Hydrogen in a quarter ball: Temple and Lehmann bounds

In atomic units, H = −½∇² − 1/r acts in the 3D continuum region r < 1.5, 0 < φ < π/2, with ψ = 0 at r = 1.5 and ψ = 0 on the flat part of the boundary. Enclose E, the second level with the angular factor sin²θ sin 2φ. Levels are counted within that sector.

Bounds, including intermediate ones, are rounded outwards (lower ones down, upper ones up). Gaps and percentages come from the printed numbers.

If E < ρ ≤ E₃, the third level, then (H − E)(H − ρ) ≥ 0. That gives Temple's E ≥ ⟨H⟩ − variance/(ρ − ⟨H⟩) whenever ⟨H⟩ < ρ. Removing the wall at r = 1.5 lowers every level, to the Coulomb level n = 2 + 3 = 5, so E₃ ≥ −1²/(2·5²) = −0.02000. A share 0.041 of the kinetic energy holds −1/r above its level n = 3, −(1/18)/0.041. The other 0.959 sees the empty cavity, whose third level exceeds 33.74, so E₃ ≥ 0.959·33.74 − (1/18)/0.041 ≥ 31.00. The tangent 1/r ≤ (19/32)/r² + 8/19 turns the empty cavity's Bessel order 5/2 into 9/4. That function's third positive zero exceeds 11.972, so E₃ ≥ 11.972²/4.5 − 8/19 ≥ 31.42. Rounding down, take ρ = 31.

The angular factor is an eigenfunction of the angular Laplacian with eigenvalue −6. Put r = 1.5x and write the radial function as r² f(x). On 0 < x < 1,
  Hf = [−2x f″ − 12f′ − 6f]/(9x).
The measure is x⁶ dx, and f needs f(1) = 0. The first three basis functions are
  f₁ = 1 − x,  Hf₁ = (2/3)/x + 2/3
  f₂ = x − x²,  Hf₂ = −(4/3)/x + 22/9 + (2/3)x
  f₃ = x² − x³,  Hf₃ = −28/9 + (14/3)x + (2/3)x²
i, j | ⟨fᵢ, fⱼ⟩ | ⟨fᵢ, Hfⱼ⟩ | ⟨Hfᵢ, Hfⱼ⟩
1, 1 | 1/252 | 1/36 | 284/945
1, 2 | 1/360 | 4/189 | 241/810
2, 2 | 1/495 | 199/11340 | 923/2835
1, 3 | 1/495 | 1/60 | 8/27
2, 3 | 1/660 | 131/8910 | 833/2430
3, 3 | 1/858 | 23/1782 | 5006/13365

The 2×2 secular equation 189ε² − 5140ε + 24860 = 0 has roots 6.2926 and 20.904 (rounded up), so E ≤ 20.904. Lehmann's vector, which maximizes the Temple bound, is near
  f = 3f₁ − 2f₂ = 3 − 5x + 2x²,
  Hf = (14/3)/x − 26/9 − (4/3)x,
with ⟨H⟩ = 8261/1305 ≈ 6.3303 and variance 1.669. Subtracting 1.669/24.67 ≈ 0.0677 gives E ≥ 6.2626.
The 3×3 secular equation 567ε³ − 38313ε² + 647724ε − 2698982 = 0 has roots 6.2880, 17.156 and 44.129 (rounded up), so E ≤ 17.156. Lehmann's vector is near
  f = 13f₁ − 32f₂ + 18f₃ = 13 − 45x + 50x² − 18x³,
  Hf = (154/3)/x − 1130/9 + (188/3)x + 12x²,
with ⟨H⟩ = 162305/9459 ≈ 17.1588 and variance 5.800. Subtracting 5.800/13.84 ≈ 0.4191 gives E ≥ 16.739.

More polynomials close the gap, which is given relative to Δ = E₃ − E ≈ 15.2:
functions | Ritz upper | Temple with Ritz's vector | Lehmann lower | gap/Δ | seconds
2 | 21 | −13 | 6 | 0.99 | 0.003
3 | 17.16 | 16.70 | 16.74 | 0.028 | 0.003
4 | 17.10 | 16.12 | 16.76 | 0.022 | 0.004
5 | 17.0175 | 17.0103 | 17.0128 | 3.1e-4 | 0.005
7 | 17.016794 | 17.016756 | 17.016774 | 1.3e-6 | 0.009
9 | 17.016792015 | 17.016791929 | 17.016791982 | 2.2e-9 | 0.01

The lower bound that each floor gives, with three functions (the last is min Hψ/ψ for a polynomial with two nodes):
floor | ρ | Lehmann
free atom | −0.02 | no bound
shared kinetic energy | 31 | 16.742
inverse-square tangent | 31.42 | 16.754
local energy | 32.1 | 16.773
At ρ = 31, raising the lower bound from 16.74 to 17.016791982 closes 66% of the 3-function gap.

Local-energy bounds on the same level as the outer wall moves:
outer wall's r | lower | upper
1.05 | 35.567 | 35.568
1.35 | 21.177 | 21.178
1.5 | 17.016 | 17.017
1.95 | 9.825 | 9.826